Raising a lower bound with dressed operators: 5 electrons in 4 orbitals of the radical [C]#CF

The radical C₂F (SMILES [C]#CF, with its heavy atoms numbered from the left). Bond lengths in Å: C1–C2 1.21. We keep 5 electrons in 4 atom-centred combinations of ROHF/def2-SVP orbitals of the doublet, and freeze the other 16. They are 1 = sp(F), 2 = sp(C1), 3 = p(C1), 4 = p(C2).

Let a_p and b_p remove an up and a down electron from orbital p, and E_pq = a_p†a_q + b_p†b_q. Then H = Σ h_pq E_pq + ½ Σ (pq|rs) (E_pq E_rs − δ_qr E_ps) is defined by these rounded integrals, with h_pq = h_qp and (pq|rs) = (qp|rs) = (rs|pq). Any others are set to zero. That can drop small repulsion integrals, apart from their mean field, which we add to h. With that and the rounding, this H is only a model of the active space. Energies are in millihartree.
h11 = −2900, h22 = −1820, h33 = −1689, h44 = −1657, h13 = −10, h14 = 19, h23 = −8, h24 = 30, h34 = −158
(11|11) = 1009, (11|22) = 172, (11|33) = 192, (11|44) = 358, (22|22) = 631, (22|33) = 552, (22|44) = 295, (33|33) = 639, (33|44) = 359, (44|44) = 626
(14|14) = 16, (23|23) = 80, (24|24) = 5, (34|34) = 8
(11|12) = −4, (11|13) = −5, (11|14) = 3, (11|23) = −6, (11|24) = 5, (11|34) = −2, (22|14) = 3, (22|23) = −14, (22|24) = 6, (22|34) = −16, (33|14) = 3, (33|23) = 7, (33|24) = −3, (33|34) = −9, (44|12) = 3, (44|23) = −4, (44|34) = −5
(14|23) = −2, (14|24) = 2, (23|24) = −11, (23|34) = −8

E₀ is the lowest energy of this finite-basis H for 5 electrons with total spin 1/2. ⟨H⟩ is linear in the moments γ_pq = ⟨E_pq⟩ and Γ(pq|rs) = ⟨E_pq E_rs⟩ − δ_qr γ_ps, the spin-free one- and two-electron reduced density matrices (RDMs). As H is real, we can take the state to be real, with γ_pq = γ_qp and Γ(pq|rs) = Γ(rs|pq) = Γ(qp|sr). Minimizing ⟨H⟩ over all values of the moments that meet a chosen set of necessary conditions is a semidefinite program, and gives a lower bound (the variational 2-RDM method, or bootstrap).

Our operators are the excitations E_pq, the triplet excitations M_pq = √6 b_p†a_q, the singlet pairs S_pq = b_q a_p + b_p a_q, the triplet pairs T_pq = √6 a_q a_p, the hole pairs S† and T†, and c_p = √2 a_p and c†. The square roots only clear fractions. Averaging a state over all directions of its spin leaves γ and Γ unchanged, so we always do so, for trial states too. Then γ and Γ determine the averages of our operators' products. Normal ordering gives
⟨E_pq†E_rs⟩ = δ_pr γ_qs + Γ(qp|rs)
⟨M_pq†M_rs⟩ = 3δ_pr γ_qs − Γ(qp|rs) − 2Γ(qs|rp)
⟨S_pq†S_rs⟩ = Γ(pr|qs) + Γ(ps|qr)
⟨T_pq†T_rs⟩ = Γ(pr|qs) − Γ(ps|qr)
⟨c_p†c_q⟩ = γ_pq
For holes, replace γ_pq by 2δ_pq − γ_pq, and add 2δ_pq w_rs + 2δ_rs w_pq − δ_ps w_rq − δ_rq w_ps to each Γ(pq|rs), where w = δ − γ.

The N-representability conditions that we impose are:
- Sum rules, two for the number of electrons and one for the total spin: Σ γ_pp = 5, Σ_r Γ(pq|rr) = 4γ_pq and Σ Γ(pq|qp) = −4.
- Box bounds: 0 ≤ γ_pp ≤ 2, 0 ≤ Γ(pp|qq) ≤ 4, and any other γ is within ±1 and Γ within ±2.
- ⟨A†A⟩ ≥ 0 for each single operator A above.
- The square O†O has ⟨O†O⟩ ≥ 0 for every real combination O of the operators in a chosen basis, so that their moment matrix ⟨A†B⟩ is positive semidefinite. It has a block for each type of operator, and the constant 1 counts as type E. Complete blocks give the P (S, T), Q (S†, T†) and G (E, M) conditions.

This H is small enough to diagonalize, so we do that first. To make a trial state, we take the main kets of the exact lowest state, and optimize and round their amplitudes. This trial state, which we don't normalize, gives an upper bound. In its kets, pq creates the singlet pair a_p†b_q† + a_q†b_p†, pp creates a_p†b_p†, and a lone p creates a_p†.
ψ = 100|11 22 4⟩ + 80|11 22 3⟩ − 40|11 24 3⟩ + 20|11 44 2⟩ + 17|11 33 2⟩ − 16|11 33 4⟩ − 13|11 23 4⟩ + 5|11 44 3⟩ − 3|14 22 3⟩ + 3|22 44 1⟩ + |13 44 2⟩
Its energy is U ≈ −7656.632. The orbitals hold 2.00, 1.81, 0.50 and 0.69 electrons. By the gap we mean U minus the lower bound, and by a gain or loss a rise or fall of the lower bound. We also solve with complete blocks beforehand, and use that bound and E₀ to judge our progress and decide when to stop.

We start with these operators in the basis:
Complete blocks: S, T
The bound is then −7789.0.

The solver's cost grows with the size of the moment matrix, so here we add dressed operators: fixed combinations of up to 6 terms, each of which takes only one row. To find candidates, we take the matrix that each block would have if it were complete, as 1 − θ times its value at the minimizer plus θ times its value in ψ. We search it for small submatrices with a negative eigenvalue, and round the lowest eigenvectors of the most promising. There are three ways to use each: imposing only its own square, adding it to the basis as one operator, so that it can mix with the others in its block, and adding each of its terms separately. Each way includes the one before. At each step we try each candidate as one operator, and keep the one that gains most. Afterwards we compare the three ways for the winner and a random sample of the others. Choices are made before rounding, and ties or very near ties are broken arbitrarily. Gains, losses and computed bounds follow from the rounded gaps, so a very small gain or loss shows as zero. Moments, matrix entries, weights and other diagnostics are each rounded from unrounded values, so they can disagree in the last digits, or show as zero when small. Numbers are computed in floating point unless they are called proved. Proved bounds are rounded outwards, and the windows between them come from the printed numbers. By the minimizer we mean the optimal moments, taken near their analytic centre if they aren't unique.

The dual solution is a certificate: it writes ⟨H⟩ as the bound plus nonnegative terms, such as weighted squares. A term's slack is its value in ψ, so the slacks add up to the gap and show where the bound, or ψ, falls short. In a tight certificate, an operator's square can therefore have a large weight only if the operator nearly annihilates ψ. A certificate's split into squares isn't unique, so squares that we quote in different places can come from different splits. If a square averages to −v at the minimizer, forcing it up to zero should raise the bound by about kv²/2, where k is its stiffness. A new operator often gains more than that, since it allows other squares too. One extra solve gives the stiffness of every square: 1/k = gᵀ(∇²Φ)⁻¹g, where g is the gradient of that average with respect to the independent moments, and Φ = −μ Σ log det is the interior-point solver's barrier, summed over the blocks and scalar inequalities, at the central path's point with μ = gap/200.

Step 1. The gap is 132.4. We try 20 candidates, and show 5.
Slack in each block or other part of the certificate, leaving out any that rounds to zero: box bounds 7, single operators 5, S 88, T 32.
Terms with most slack, taking at most one from each block: the square of S33 + 0.82 S22 + 0.51 S44 − 0.43 S23 + … with weight 19 has 41; the square of T12 − 0.94 T24 + 0.44 T34 − 0.38 T23 + … with weight 2.4 has 17.
The minimizer has Γ(11|12) = 1.18 (−0.01 in ψ; coefficient −8 in ⟨H⟩, counting every term with this moment) and Γ(12|12) = 1.09 (0.00 in ψ; coefficient 0 in ⟨H⟩). For A = S11†, B = S12†, C = S22† and D = S24†,
⟨A†A⟩ = 4 − 4γ11 + 2Γ(11|11) = 0
⟨A†B⟩ = −2γ12 + 2Γ(11|12) = 2.44, ⟨B†B⟩ = 2 − γ11 − γ22 + Γ(11|22) + Γ(12|21) = 0
⟨A†C⟩ = 2Γ(12|12) = 2.18, ⟨B†C⟩ = −2γ12 + 2Γ(12|22) = 1.36, ⟨C†C⟩ = 4 − 4γ22 + 2Γ(22|22) = 0
⟨A†D⟩ = 2Γ(12|14) = −1.66, ⟨B†D⟩ = −γ14 + Γ(12|24) + Γ(14|22) = −0.32, ⟨C†D⟩ = −2γ24 + 2Γ(22|24) = −0.01, ⟨D†D⟩ = 2 − γ22 − γ44 + Γ(22|44) + Γ(24|42) = 0.60
So O = A − 0.5B − 0.5C + 0.4D has ⟨O†O⟩ = −5.0, against 0.03 in ψ.
θ | O | ⟨O†O⟩ | in ψ | k | kv²/2 | gain from its square | as one operator | as separate terms
0 | E12 − 0.8 E11 − 0.8 E42 − 0.7 E32 + 0.7 E43 − 0.6 E23 | −12 | 2.0 | 0.80 | 58 | 32.8 | 32.8 | 58.1
0.7 | E21 + E44 − 0.8 E11 − 0.7 E23 − 0.7 E24 + 0.7 E34 | −12 | 0.3 | 0.42 | 30 | 21.0 | 21.0 | 51.7
0 | S11† − 0.5 S12† − 0.5 S22† + 0.4 S24† | −5.0 | 0.03 | 1.5 | 19 | 7.4 | 7.4 | 24.0
0 | T12† + T13† | −4.3 | <0.01 | 2.3 | 21 | 15.3 | 15.3 | 15.3
0.7 | c1† − 0.2 c4† − 0.1 c3† | −0.30 | 0.035 | 660 | 30 | 19.8 | 19.8 | 25.3
We keep E12 − 0.8 E11 − 0.8 E42 − 0.7 E32 + 0.7 E43 − 0.6 E23. Since E12 puts an electron into the nearly full sp(F), it nearly annihilates ψ, and its square averages to only 0.0014 there.

Step 2. The gap is 99.6. We try 21 candidates, and show 6.
The off-diagonal moments that lower the minimizer's energy most, relative to ψ, are γ34 = 0.67 (0.51 in ψ; coefficient −316 in ⟨H⟩), Γ(23|23) = −0.55 (−0.16 in ψ; coefficient 80 in ⟨H⟩) and γ14 = −0.36 (−0.04 in ψ; coefficient 38 in ⟨H⟩).
The minimizer has γ12 = 0.87 (−0.01 in ψ; coefficient 0 in ⟨H⟩), γ11 = 2 and γ22 = 1.34. For O = c1† + 0.7 c2†,
⟨O†O⟩ = [2 − γ11] + 0.49[2 − γ22] − 1.4γ12 = 0.00 + 0.32 − 1.22 = −0.90, against 0.11 in ψ.
θ | O | ⟨O†O⟩ | in ψ | k | kv²/2 | gain from its square | as one operator | as separate terms
0.7 | E14 + 0.7 E23 + 0.6 E21 | −2.8 | 0.10 | 2.0 | 7.8 | 4.5 | 5.6 | 6.4
0 | S11† − S22† | −4.7 | 0.06 | 0.40 | 4.4 | 2.2 | 2.2 | 2.2
0 | S22† + 0.5 S33† | −0.65 | 0.26 | 120 | 25 | 13.4 | 13.4 | 17.4
0.7 | T13† − 0.8 T24† | −2.3 | 0.09 | 0.81 | 2.1 | 2.1 | 2.1 | 2.7
0 | c1† + 0.7 c2† | −0.90 | 0.11 | 12 | 4.9 | 3.8 | 3.8 | 6.0
0.7 | c1† + 0.5 c2† | −0.71 | 0.062 | 25 | 6.3 | 4.4 | 4.4 | 6.0
We keep S22† + 0.5 S33†.

Step 3. The gap is 86.2. We try 22 candidates, and show 5.
The minimizer has Γ(12|14) = −1.20 (0.00 in ψ; coefficient 0 in ⟨H⟩), Γ(12|24) = −0.92 (0.04 in ψ; coefficient 0 in ⟨H⟩), Γ(14|42) = −0.77 (0.02 in ψ; coefficient 4 in ⟨H⟩), γ11 = 2, γ14 = −0.40, γ44 = 1.01, Γ(12|21) = −1.18, Γ(14|41) = −1.01 and Γ(24|42) = 0.10. For O = E14 + 0.9 E21 + 0.7 E24,
⟨O†O⟩ = [γ44 + Γ(14|41)] + 0.81[γ11 + Γ(12|21)] + 0.49[γ44 + Γ(24|42)] + 1.8Γ(12|14) + 1.4Γ(14|42) + 1.26[γ14 + Γ(12|24)] = 0.00 + 0.66 + 0.54 − 2.16 − 1.08 − 1.66 = −3.70, against 0.32 in ψ.
θ | O | ⟨O†O⟩ | in ψ | k | kv²/2 | gain from its square | as one operator | as separate terms
0 | E14 + 0.9 E21 + 0.7 E24 | −3.7 | 0.32 | 0.91 | 6.2 | 3.9 | 5.5 | 6.4
0 | S44† + 0.7 S34† | −1.3 | 0.57 | 23 | 19 | 9.3 | 9.3 | 10.8
0 | S13† + 0.9 S23† | −1.6 | 0.04 | 8.4 | 11 | 6.7 | 8.7 | 9.6
0 | T13† − T14† + 0.7 T23† − 0.6 T24† | −5.9 | 0.37 | 0.35 | 6.1 | 3.9 | 3.9 | 13.3
0.7 | c1† + 0.5 c2† | −0.63 | 0.062 | 23 | 4.6 | 3.3 | 3.3 | 5.0
We keep S44† + 0.7 S34†. To see why S34† and S44† go together, note that S34†|11 22 4⟩ = −0.5 S44†|11 22 3⟩. These kets have amplitudes 100 and 80 in ψ, so they cancel in S34† + 0.62 S44†. Its square averages to 0.37 in ψ, against 1.0 for S34† alone.

Step 4. The gap is 76.9. We try 20 candidates, and show 6.
Terms with most slack: the square of S44 − 0.62 S12 − 0.43 S23 − 0.3 S24 + … with weight 11 has 17; the square of S44† + 0.7 S34† − 0.61 S22† − 0.3 S33† with weight 14 has 12; the square of E12 − 0.8 E11 − 0.8 E42 − 0.7 E32 + … with weight 3.3 has 7.
The minimizer has Γ(22|22) = 1.22 (1.65 in ψ). For A = S22† and B = S33†,
⟨A†A⟩ = 4 − 4γ22 + 2Γ(22|22) = 0
⟨A†B⟩ = 2Γ(23|23) = −0.45, ⟨B†B⟩ = 4 − 4γ33 + 2Γ(33|33) = 1.80
So O = A + 0.2B has ⟨O†O⟩ = −0.11, against 0.012 in ψ.
θ | O | ⟨O†O⟩ | in ψ | k | kv²/2 | gain from its square | as one operator | as separate terms
0 | E21 + 0.9 E13 + 0.8 E14 + 0.8 E23 + 0.6 E24 − 0.6 E44 | −8.0 | 0.69 | 0.13 | 4.2 | 3.8 | 3.9 | 16.7
0 | E12 − 0.6 E11 + 0.4 E22 | −1.7 | 0.28 | 5.7 | 8.2 | 4.0 | 4.0 | 11.1
0.7 | S22† + 0.7 S14† − 0.6 S11† + 0.6 S12† + 0.5 S13† | −5.7 | 0.07 | 0.28 | 4.5 | 2.2 | 7.3 | 32.6
0.7 | S14† + S22† | −2.7 | 0.06 | 0.91 | 3.3 | 1.9 | 6.3 | 14.1
0 | S22† + 0.2 S33† | −0.11 | 0.012 | 1800 | 11 | 5.5 | 9.4 | 9.4
0.7 | c1† + 0.8 c2† − 0.3 c4† | −1.6 | 0.04 | 5.5 | 7.0 | 5.0 | 5.0 | 9.0
We keep S22† + 0.2 S33†. Note that S22†|11 33 4⟩ = S33†|11 22 4⟩. These kets have amplitudes −16 and 100 in ψ, so they cancel in S22† + 0.16 S33†. Its square averages to 0.0071 in ψ, against 0.056 for S22† alone.

Step 5. The gap is 67.5. We try 23 candidates, and show 6.
Off the diagonal, the energy is lowered most by γ34 = 0.57 (0.51 in ψ; coefficient −316 in ⟨H⟩), γ14 = −0.48 (−0.04 in ψ; coefficient 38 in ⟨H⟩), Γ(23|32) = −0.61 (−0.45 in ψ; coefficient 80 in ⟨H⟩) and Γ(11|12) = 1.21 (−0.01 in ψ; coefficient −8 in ⟨H⟩).
The minimizer has Γ(13|32) = −0.96 (0.00 in ψ; coefficient 0 in ⟨H⟩) and γ12 = 0.86 (−0.01 in ψ; coefficient 0 in ⟨H⟩). For A = S13†, B = S23† and C = S22†,
⟨A†A⟩ = 2 − γ11 − γ33 + Γ(11|33) + Γ(13|31) = 0
⟨A†B⟩ = −γ12 + Γ(12|33) + Γ(13|32) = −1.06, ⟨B†B⟩ = 2 − γ22 − γ33 + Γ(22|33) + Γ(23|32) = 0
⟨A†C⟩ = 2Γ(12|32) = −0.83, ⟨B†C⟩ = −2γ23 + 2Γ(22|23) = −0.61, ⟨C†C⟩ = 4 − 4γ22 + 2Γ(22|22) = 0.09
So O = A + 0.9B + 0.8C has ⟨O†O⟩ = −4.1, against 0.10 in ψ.
θ | O | ⟨O†O⟩ | in ψ | k | kv²/2 | gain from its square | as one operator | as separate terms
0 | E23 + 0.8 E13 + 0.7 E14 | −2.8 | 0.06 | 0.47 | 1.8 | 1.7 | 1.9 | 7.4
0.7 | M21 + 0.9 M11 + 0.9 M12 − 0.6 M14 − 0.6 M24 − 0.4 M41 | −21 | 0.3 | 0.032 | 7.1 | 3.3 | 3.3 | 30.2
0.7 | M11 + 0.8 M21 − 0.3 M41 | −6.1 | 0.13 | 1.0 | 19 | 6.8 | 6.8 | 7.5
0.7 | S11† + 0.7 S24† | −2.2 | 0.12 | 2.1 | 5.1 | 2.6 | 3.5 | 13.2
0 | S12† + S23† | −1.4 | 0.03 | 12 | 12 | 6.9 | 10.5 | 13.7
0 | S13† + 0.9 S23† + 0.8 S22† | −4.1 | 0.10 | 2.0 | 17 | 6.3 | 9.4 | 13.2
We keep S12† + S23†. Since S12† puts an electron into the nearly full sp(F), it nearly annihilates ψ, and its square averages to only 0.0001 there.

Step 6. The gap is 57.0. We try 22 candidates, and show 6.
The minimizer has γ12 = 0.42 (−0.01 in ψ; coefficient 0 in ⟨H⟩), γ14 = −0.40 (−0.04 in ψ; coefficient 38 in ⟨H⟩), γ11 = 2, γ22 = 1.51, γ24 = −0.37 and γ44 = 0.80. For O = c1† + 0.6 c2† − 0.4 c4†,
⟨O†O⟩ = [2 − γ11] + 0.36[2 − γ22] + 0.16[2 − γ44] − 1.2γ12 + 0.8γ14 + 0.48γ24 = 0.00 + 0.18 + 0.19 − 0.50 − 0.32 − 0.18 = −0.63, against 0.070 in ψ.
θ | O | ⟨O†O⟩ | in ψ | k | kv²/2 | gain from its square | as one operator | as separate terms
0 | E12 + 0.7 E13 − 0.5 E11 + 0.5 E44 + 0.4 E34 | −2.0 | 0.22 | 0.80 | 1.6 | 0.6 | 0.7 | 8.4
0 | E12 + 0.8 E13 − 0.3 E11 | −1.2 | 0.36 | 2.3 | 1.7 | 0.8 | 0.9 | 7.3
0.7 | E12 + 0.8 E13 + 0.8 E14 − 0.4 E21 + 0.4 E23 | −2.3 | 0.04 | 0.53 | 1.4 | 0.9 | 1.0 | 12.4
0 | S11† − S13† − S22† − 0.9 S23† − 0.6 S14† | −6.9 | 0.12 | 0.12 | 2.9 | 1.5 | 5.0 | 24.6
0 | S11† − 0.8 S12† − 0.8 S13† | −2.8 | <0.01 | 0.40 | 1.6 | 0.5 | 2.1 | 10.7
0 | c1† + 0.6 c2† − 0.4 c4† | −0.63 | 0.070 | 5.3 | 1.1 | 0.4 | 0.4 | 2.8
We keep S11† − S13† − S22† − 0.9 S23† − 0.6 S14†.

Step 7. The gap is 52.0. We try 21 candidates, and show 5.
Slack by part: single operators 3, E 8, S 20, S† 11, T 10.
Terms with most slack: the square of S44† + 0.7 S34† + 0.29 S33† + 0.19 S22† + … with weight 23 has 10; the square of S44 + 0.48 S33 + 0.31 S14 + 0.29 S23 + … with weight 11 has 9; the square of E12 − 0.8 E11 − 0.8 E42 − 0.7 E32 + … with weight 3.9 has 8.
The minimizer has γ12 = 0.50 (−0.01 in ψ; coefficient 0 in ⟨H⟩). For A = T14†, B = T24† and C = T13†,
⟨A†A⟩ = 6 − 3γ11 − 3γ44 + Γ(11|44) − Γ(14|41) = 0
⟨A†B⟩ = −3γ12 + Γ(12|44) − Γ(14|42) = −1.17, ⟨B†B⟩ = 6 − 3γ22 − 3γ44 + Γ(22|44) − Γ(24|42) = 0.35
⟨A†C⟩ = −3γ34 + Γ(11|34) − Γ(13|41) = 0.13, ⟨B†C⟩ = Γ(12|34) − Γ(14|32) = 0.77, ⟨C†C⟩ = 6 − 3γ11 − 3γ33 + Γ(11|33) − Γ(13|31) = 0
So O = A + B − 0.7C has ⟨O†O⟩ = −3.3, against 0.13 in ψ.
θ | O | ⟨O†O⟩ | in ψ | k | kv²/2 | gain from its square | as one operator | as separate terms
0 | M13 − 0.6 M43 | −0.93 | 0.39 | 13 | 5.6 | 4.0 | 4.0 | 6.1
0 | S14† − 0.8 S44† + 0.7 S24† + 0.5 S11† + 0.5 S22† | −3.1 | 0.30 | 1.7 | 8.2 | 4.3 | 6.4 | 28.6
0.7 | S14† + 0.8 S24† − 0.6 S44† | −1.9 | 0.08 | 1.8 | 3.2 | 2.0 | 4.8 | 20.7
0 | T14† + T24† − 0.7 T13† | −3.3 | 0.13 | 0.44 | 2.4 | 1.3 | 1.3 | 3.6
0.7 | T14† + 0.9 T24† − 0.7 T13† | −3.0 | 0.11 | 0.55 | 2.5 | 1.4 | 1.4 | 3.6
We keep S14† − 0.8 S44† + 0.7 S24† + 0.5 S11† + 0.5 S22†. The operator S24† − 0.3 S44† puts an electron into the combination of orbitals φ2 − 0.3φ4 (where φ_p is orbital p), which already holds 1.94 electrons. So its square averages to only 0.034 in ψ, against 0.25 for S24† alone.

Step 8. The gap is 45.6. We try 19 candidates, and show 5.
The minimizer has Γ(13|32) = 0.82 (0.00 in ψ; coefficient 0 in ⟨H⟩), Γ(14|32) = 0.71 (0.00 in ψ; coefficient −4 in ⟨H⟩), γ33 = 0.75, γ34 = 0.67, γ44 = 0.81, Γ(13|31) = −0.75, Γ(13|41) = −0.73, Γ(14|41) = −0.81 and Γ(23|32) = −0.66. For O = E23 − 0.8 E13 − 0.7 E14,
⟨O†O⟩ = [γ33 + Γ(23|32)] + 0.64[γ33 + Γ(13|31)] + 0.49[γ44 + Γ(14|41)] − 1.6Γ(13|32) − 1.4Γ(14|32) + 1.12[γ34 + Γ(13|41)] = 0.09 + 0.00 + 0.00 − 1.31 − 0.99 − 0.07 = −2.28, against 0.05 in ψ.
θ | O | ⟨O†O⟩ | in ψ | k | kv²/2 | gain from its square | as one operator | as separate terms
0 | E23 − 0.8 E13 − 0.7 E14 | −2.3 | 0.05 | 1.7 | 4.5 | 2.3 | 2.7 | 6.5
0 | M14 − 0.5 M33 | −0.88 | 0.35 | 14 | 5.4 | 3.0 | 3.0 | 5.9
0 | S11† − S12† | −2.4 | <0.01 | 1.5 | 4.3 | 2.5 | 4.3 | 13.2
0 | S11† − 0.8 S12† + 0.6 S23† − 0.5 S13† + 0.4 S22† | −4.2 | 0.02 | 0.51 | 4.5 | 2.2 | 4.7 | 17.3
0 | S23† + 0.5 S24† | −0.21 | 0.035 | 230 | 5.1 | 4.2 | 14.8 | 19.5
We keep S23† + 0.5 S24†. Note that S23†|11 44 2⟩ = 0.5 S24†|11 24 3⟩. These kets have amplitudes 20 and −40 in ψ, so they cancel in S23† + 0.25 S24†. Its square averages to 0.017 in ψ, against 0.031 for S23† alone.

Step 9. The gap is 30.8. We try 22 candidates, and show 6.
Slack by part: box bounds 0.1, single operators 1.1, S 8.9, S† 11.3, T 9.4.
Terms with most slack: the square of S44† + 0.49 S34† − 0.49 S14† + 0.42 S22† + … with weight 18 has 10; the square of T13 − 0.98 T14 + 0.47 T24 − 0.37 T23 + … with weight 13 has 4.4; the square of S23 − 0.81 S44 − 0.57 S24 + 0.49 S14 + … with weight 30 has 3.6.
The minimizer has γ14 = −0.21 (−0.04 in ψ; coefficient 38 in ⟨H⟩). For A = S14† and B = S44†,
⟨A†A⟩ = 2 − γ11 − γ44 + Γ(11|44) + Γ(14|41) = 0
⟨A†B⟩ = −2γ14 + 2Γ(14|44) = 0.33, ⟨B†B⟩ = 4 − 4γ44 + 2Γ(44|44) = 1.18
So O = A − 0.3B has ⟨O†O⟩ = −0.092, against 0.094 in ψ.
θ | O | ⟨O†O⟩ | in ψ | k | kv²/2 | gain from its square | as one operator | as separate terms
0 | E12 + 0.7 E13 − 0.6 E43 | −0.68 | 0.18 | 3.0 | 0.7 | 0.6 | 0.8 | 2.9
0 | M12 + 0.8 M22 − 0.3 M42 + 0.2 M44 | −2.1 | 0.15 | 0.71 | 1.6 | 1.2 | 1.2 | 3.6
0.7 | M12 + 0.7 M22 − 0.3 M42 | −1.8 | 0.07 | 1.0 | 1.6 | 1.2 | 1.2 | 3.3
0 | S13† − 0.7 S24† + 0.3 S44† | −0.48 | 0.005 | 13 | 1.5 | 1.3 | 2.7 | 23.8
0.7 | S13† + 0.7 S11† − 0.7 S14† − 0.7 S24† + 0.6 S23† + 0.4 S44† | −1.6 | <0.01 | 1.5 | 1.9 | 1.7 | 3.4 | 23.8
0 | S14† − 0.3 S44† | −0.092 | 0.094 | 440 | 1.9 | 2.1 | 3.1 | 14.0
We keep S13† + 0.7 S11† − 0.7 S14† − 0.7 S24† + 0.6 S23† + 0.4 S44†. The operator S44† − 3.1 S24† puts an electron into the combination of orbitals φ4 − 3.1φ2, which already holds 1.94 electrons. So its square averages to only 0.27 in ψ, against 1.3 for S44† alone.

Step 10. The gap is 27.37. We try 17 candidates, and show 5.
The minimizer has Γ(11|14) = −0.21 (−0.04 in ψ; coefficient 6 in ⟨H⟩). For A = M11 and B = M14,
⟨A†A⟩ = 3γ11 − 3Γ(11|11) = 0
⟨A†B⟩ = 3γ14 − 3Γ(11|14) = 0.19, ⟨B†B⟩ = 3γ44 − 2Γ(11|44) − Γ(14|41) = 0
So O = A − B has ⟨O†O⟩ = −0.38, against 0.006 in ψ.
θ | O | ⟨O†O⟩ | in ψ | k | kv²/2 | gain from its square | as one operator | as separate terms
0 | E14 + 0.8 E12 + 0.8 E13 − 0.7 E23 − 0.3 E32 | −0.75 | 0.080 | 8.9 | 2.5 | 2.09 | 2.41 | 9.85
0 | M11 − M14 | −0.38 | 0.006 | 9.4 | 0.68 | 0.90 | 0.90 | 0.90
0.7 | M11 + 0.9 M13 + 0.6 M12 − 0.3 M24 − 0.1 M41 | −0.64 | 0.029 | 4.3 | 0.88 | 0.71 | 0.71 | 4.19
0.7 | S34† + 0.7 S44† + 0.4 S33† | −0.32 | 0.016 | 190 | 10 | 6.66 | 9.44 | 9.44
0 | S34† + 0.7 S44† − 0.6 S11† + 0.5 S33† | −0.54 | 0.032 | 41 | 6.0 | 5.73 | 9.48 | 20.36
We keep S34† + 0.7 S44† − 0.6 S11† + 0.5 S33†. Note that S34†|11 22 3⟩ = −0.5 S33†|11 22 4⟩. These kets have amplitudes 80 and 100 in ψ, so they cancel in S34† + 0.4 S33†. Its square averages to 0.57 in ψ, against 1.0 for S34† alone.

Step 11. The gap is 17.89. We try 17 candidates, and show 5.
Slack by part: box bounds 0.1, single operators 1.1, S 7.2, S† 4.1, T 5.4.
Terms with most slack: the square of S14 + 0.98 S44 − 0.87 S13 + 0.81 S23 + … with weight 16 has 4.4; the square of T13 − 0.95 T14 − 0.46 T12 − 0.41 T34 + … with weight 6.1 has 3.6.
Off the diagonal, the energy is lowered most by γ34 = 0.539 (0.505 in ψ; coefficient −316 in ⟨H⟩), γ14 = −0.16 (−0.04 in ψ; coefficient 38 in ⟨H⟩) and γ24 = −0.47 (−0.40 in ψ; coefficient 60 in ⟨H⟩).
The minimizer has Γ(11|24) = −1.07 (−0.80 in ψ; coefficient 10 in ⟨H⟩) and Γ(12|41) = 0.66 (0.40 in ψ; coefficient 0 in ⟨H⟩). For A = T12† and B = T14†,
⟨A†A⟩ = 6 − 3γ11 − 3γ22 + Γ(11|22) − Γ(12|21) = 0
⟨A†B⟩ = −3γ24 + Γ(11|24) − Γ(12|41) = −0.34, ⟨B†B⟩ = 6 − 3γ11 − 3γ44 + Γ(11|44) − Γ(14|41) = 0
So O = A + B has ⟨O†O⟩ = −0.68, against less than 0.001 in ψ.
θ | O | ⟨O†O⟩ | in ψ | k | kv²/2 | gain from its square | as one operator | as separate terms
0 | E12 − E14 + 0.6 E13 + 0.4 E24 | −0.86 | 0.027 | 16 | 5.9 | 4.90 | 5.00 | 8.22
0.7 | E12 − 0.9 E14 + 0.7 E13 + 0.3 E24 | −0.80 | 0.014 | 18 | 5.8 | 5.22 | 5.38 | 8.22
0 | S22† + 0.7 S14† − 0.6 S13† − 0.6 S24† − 0.5 S12† | −1.0 | 0.05 | 9.4 | 4.7 | 4.27 | 10.88 | 10.88
0.7 | S22† − 0.7 S24† − 0.6 S13† + 0.6 S14† − 0.5 S12† − 0.2 S34† | −1.1 | 0.01 | 8.2 | 5.0 | 4.14 | 10.88 | 10.88
0 | T12† + T14† | −0.68 | <0.001 | 21 | 4.9 | 3.88 | 3.88 | 3.88
We keep S22† + 0.7 S14† − 0.6 S13† − 0.6 S24† − 0.5 S12†.

Step 12. The gap is 7.01. We try 15 candidates, and show 6.
Terms with most slack: the square of T34 − 0.38 T23 + 0.33 T14 + 0.29 T12 + … with weight 4.1 has 1.7; the square of S23† − 0.96 S34† − 0.86 S44† + 0.65 S24† + … with weight 30 has 1.5.
The minimizer has Γ(13|24) = −0.45 (−0.01 in ψ; coefficient 0 in ⟨H⟩) and Γ(14|23) = 0.44 (0.01 in ψ; coefficient −4 in ⟨H⟩). For A = T12† and B = T34†,
⟨A†A⟩ = 6 − 3γ11 − 3γ22 + Γ(11|22) − Γ(12|21) = 0
⟨A†B⟩ = Γ(13|24) − Γ(14|23) = −0.90, ⟨B†B⟩ = 6 − 3γ33 − 3γ44 + Γ(33|44) − Γ(34|43) = 2.32
So O = A + 0.3B has ⟨O†O⟩ = −0.33, against 0.22 in ψ.
θ | O | ⟨O†O⟩ | in ψ | k | kv²/2 | gain from its square | as one operator | as separate terms
0 | E14 − 0.3 E32 | −0.16 | 0.12 | 340 | 4.4 | 0.94 | 0.94 | 1.44
0 | M12 + M13 | −0.37 | 0.006 | 35 | 2.4 | 1.73 | 1.73 | 1.74
0 | T12† − 0.7 T13† − 0.4 T24† + 0.3 T34† | −1.0 | 0.16 | 15 | 7.5 | 2.02 | 2.02 | 2.86
0 | T12† + 0.3 T34† | −0.33 | 0.22 | 91 | 5.0 | 0.99 | 0.99 | 1.63
0 | c1† − 0.03 c4† + 0.02 c3† | −0.00080 | 0.00065 | 450000 | 0.14 | 0.17 | 0.17 | 0.31
0.7 | c1† − 0.03 c4† + 0.005 c3† | −0.00066 | 0.00015 | 420000 | 0.09 | 0.15 | 0.15 | 0.31
We keep T12† − 0.7 T13† − 0.4 T24† + 0.3 T34†.

Step 13. The gap is 4.99. We try 18 candidates, and show 5.
Terms with most slack: the square of S34† − 0.95 S23† + 0.84 S44† − 0.6 S24† + … with weight 33 has 1.4; the square of S33 − 0.79 S44 − 0.76 S24 + 0.74 S23 + … with weight 33 has 0.9; the square of T12† − 0.7 T13† − 0.4 T24† + 0.3 T34† with weight 2.6 has 0.41.
The minimizer has Γ(14|42) = 0.26 (0.02 in ψ; coefficient 4 in ⟨H⟩) and Γ(12|44) = −0.25 (−0.02 in ψ; coefficient 6 in ⟨H⟩). For A = T14† and B = T24†,
⟨A†A⟩ = 6 − 3γ11 − 3γ44 + Γ(11|44) − Γ(14|41) = 0
⟨A†B⟩ = −3γ12 + Γ(12|44) − Γ(14|42) = −0.47, ⟨B†B⟩ = 6 − 3γ22 − 3γ44 + Γ(22|44) − Γ(24|42) = 0.15
So O = A + 0.9B has ⟨O†O⟩ = −0.72, against 0.087 in ψ.
θ | O | ⟨O†O⟩ | in ψ | k | kv²/2 | gain from its square | as one operator | as separate terms
0 | E13 + 0.9 E23 | −0.37 | 0.047 | 11 | 0.75 | 0.31 | 0.33 | 0.36
0.7 | E13 + 0.7 E23 − 0.2 E43 | −0.34 | 0.019 | 18 | 1.0 | 0.38 | 0.40 | 0.48
0.7 | M13 + 0.9 M14 + 0.9 M23 − 0.9 M24 − 0.3 M43 − 0.1 M32 | −1.2 | 0.03 | 2.0 | 1.4 | 0.31 | 0.31 | 0.92
0 | T14† + 0.9 T24† | −0.72 | 0.087 | 2.7 | 0.70 | 0.30 | 0.30 | 0.46
0 | T14† + T24† − 0.9 T13† + 0.8 T23† | −2.1 | 0.04 | 0.51 | 1.1 | 0.28 | 0.30 | 0.77
We keep E13 + 0.7 E23 − 0.2 E43.

Step 14. The gap is 4.59. We try 18 candidates, and show 6.
The minimizer has γ13 = 0.036 (0.017 in ψ; coefficient −20 in ⟨H⟩) and γ14 = −0.047 (−0.042 in ψ; coefficient 38 in ⟨H⟩). For A = c1†, B = c4† and C = c3†,
⟨A†A⟩ = 2 − γ11 = 0.0010
⟨A†B⟩ = −γ14 = 0.047, ⟨B†B⟩ = 2 − γ44 = 1.30
⟨A†C⟩ = −γ13 = −0.036, ⟨B†C⟩ = −γ34 = −0.52, ⟨C†C⟩ = 2 − γ33 = 1.45
So O = A − 0.03B + 0.01C has ⟨O†O⟩ = −0.00091, against 0.00024 in ψ.
θ | O | ⟨O†O⟩ | in ψ | k | kv²/2 | gain from its square | as one operator | as separate terms
0 | E13 + 0.5 E24 − 0.5 E44 + 0.3 E22 | −0.13 | 0.032 | 7.3 | 0.06 | 0.04 | 0.05 | 0.12
0 | M13 − 0.9 M14 + 0.3 M22 | −0.10 | 0.046 | 21 | 0.11 | 0.06 | 0.06 | 0.18
0.7 | M13 + 0.7 M12 − 0.7 M14 | −0.070 | 0.0028 | 12 | 0.03 | 0.04 | 0.04 | 0.30
0 | M13 − M14 | −0.042 | 0.0003 | 270 | 0.24 | 0.11 | 0.11 | 0.11
0.7 | c1† − 0.03 c4† + 0.005 c3† | −0.00078 | 0.00015 | 530000 | 0.16 | 0.19 | 0.19 | 0.33
0 | c1† − 0.03 c4† + 0.01 c3† | −0.00091 | 0.00024 | 620000 | 0.26 | 0.26 | 0.26 | 0.33
We keep c1† − 0.03 c4† + 0.01 c3†. Note that c1†|14 22 3⟩ = −c4†|11 22 3⟩. These kets have amplitudes −3 and 80 in ψ, so they cancel in c1† − 0.037 c4†. Its square averages to 0.00016 in ψ, against 0.0015 for c1† alone.

Step 15. The gap is 4.33. We try 16 candidates, and show 5.
The minimizer has γ33 = 0.55 (0.50 in ψ) and γ34 = 0.524 (0.505 in ψ; coefficient −316 in ⟨H⟩). For A = T13† and B = T14†,
⟨A†A⟩ = 6 − 3γ11 − 3γ33 + Γ(11|33) − Γ(13|31) = 0.00
⟨A†B⟩ = −3γ34 + Γ(11|34) − Γ(13|41) = −0.037, ⟨B†B⟩ = 6 − 3γ11 − 3γ44 + Γ(11|44) − Γ(14|41) = 0
So O = A + B has ⟨O†O⟩ = −0.074, against 0.0027 in ψ.
θ | O | ⟨O†O⟩ | in ψ | k | kv²/2 | gain from its square | as one operator | as separate terms
0 | M13 − M14 | −0.039 | 0.0003 | 270 | 0.21 | 0.10 | 0.10 | 0.10
0.7 | M13 − M14 + 0.4 M22 − 0.16 M42 − 0.05 M32 | −0.15 | 0.015 | 10 | 0.11 | 0.09 | 0.09 | 0.18
0.7 | T12† + 0.6 T24† − 0.4 T23† − 0.2 T34† | −0.32 | 0.026 | 1.5 | 0.08 | 0.07 | 0.07 | 0.51
0 | T13† + T14† | −0.074 | 0.0027 | 70 | 0.19 | 0.09 | 0.14 | 0.17
0.7 | T12† + 0.8 T24† − 0.1 T34† | −0.25 | 0.020 | 2.3 | 0.07 | 0.06 | 0.06 | 0.41
We keep T13† + T14†.

Step 16. The gap is 4.19. We try 16 candidates, and show 5.
The minimizer has Γ(12|43) = −0.16 (0.00 in ψ; coefficient 0 in ⟨H⟩) and Γ(11|33) = 1.09 (1.01 in ψ). For A = M13 and B = M24,
⟨A†A⟩ = 3γ33 − 2Γ(11|33) − Γ(13|31) = 0
⟨A†B⟩ = −2Γ(12|43) − Γ(13|42) = 0.17, ⟨B†B⟩ = 3γ44 − 2Γ(22|44) − Γ(24|42) = 0.18
So O = A − 0.6B has ⟨O†O⟩ = −0.14, against 0.038 in ψ.
θ | O | ⟨O†O⟩ | in ψ | k | kv²/2 | gain from its square | as one operator | as separate terms
0.7 | E14 + E23 + 0.4 E34 − 0.2 E21 + 0.2 E32 − 0.1 E22 | −0.37 | 0.015 | 1.5 | 0.10 | 0.05 | 0.06 | 0.27
0.7 | E14 + 0.6 E23 + 0.2 E33 | −0.19 | 0.016 | 6.8 | 0.12 | 0.06 | 0.07 | 0.10
0 | M13 − 0.6 M24 | −0.14 | 0.038 | 2.7 | 0.03 | 0.01 | 0.01 | 0.03
0.7 | M13 − 0.5 M24 + 0.1 M34 | −0.15 | 0.018 | 3.8 | 0.04 | 0.02 | 0.02 | 0.05
0.7 | T12† − T13† + T24† − 0.1 T34† | −1.0 | 0.05 | 0.24 | 0.12 | 0.07 | 0.07 | 0.47
We keep T12† − T13† + T24† − 0.1 T34†.

With 16 dressed operators, the bound is −7660.75 and the gap is 4.12. We stop here to keep the program small. The operators' squares alone would leave a gap of 54.7, and their separate terms (25 operators) would leave 3.61.
For comparison, a greedy search with up to 16 plain operators picks these, with the gap after each: S22† and S33† → 106.4; c1† and c4† → 85.2; T12†, T13† and T14† → 63.6; S23† → 55.7; S24† → 48.5; S44† → 40.8; S34† → 32.5; S12† → 27.29; S11† → 18.85; S13† → 8.05; S14† → 4.43; T34† → 3.95.

Completing every block, which gives all of P, Q and G, would leave a gap of 2.443. Adding the T1 and T2 conditions as well, ⟨O†O + OO†⟩ ≥ 0 for every cubic O, would leave 0.315.

The sum-of-squares certificate for the conditions that we chose, rounded to rational numbers and verified in exact arithmetic, proves E₀ ≥ −7660.76. These are some of its main squares:
weight | operator | slack
217 | S14† + 0.2 S11† − 0.16 S22† + 0.12 S13† + … | 0.09
206 | S11† + 0.35 S13† − 0.23 S14† − 0.11 S12† + … | 0.15
129 | S44 − 0.28 S34 + 0.16 S23 − 0.1 S33 + … | 0.35
87 | S23 − 0.71 S24 − 0.17 S22 + 0.07 S34 + … | 0.41
73 | S13† − 0.87 S11† − 0.28 S12† + 0.24 S22† + … | 0.13
51 | S33 − 0.62 S34 + 0.11 S22 − 0.08 S24 + … | 0.71

With the trial state, we have proved −7660.76 ≤ E₀ ≤ −7656.63, a window of 4.13. Our earlier diagonalization gave E₀ ≈ −7656.95, so the lower bound is off by 3.81 and the upper by 0.32.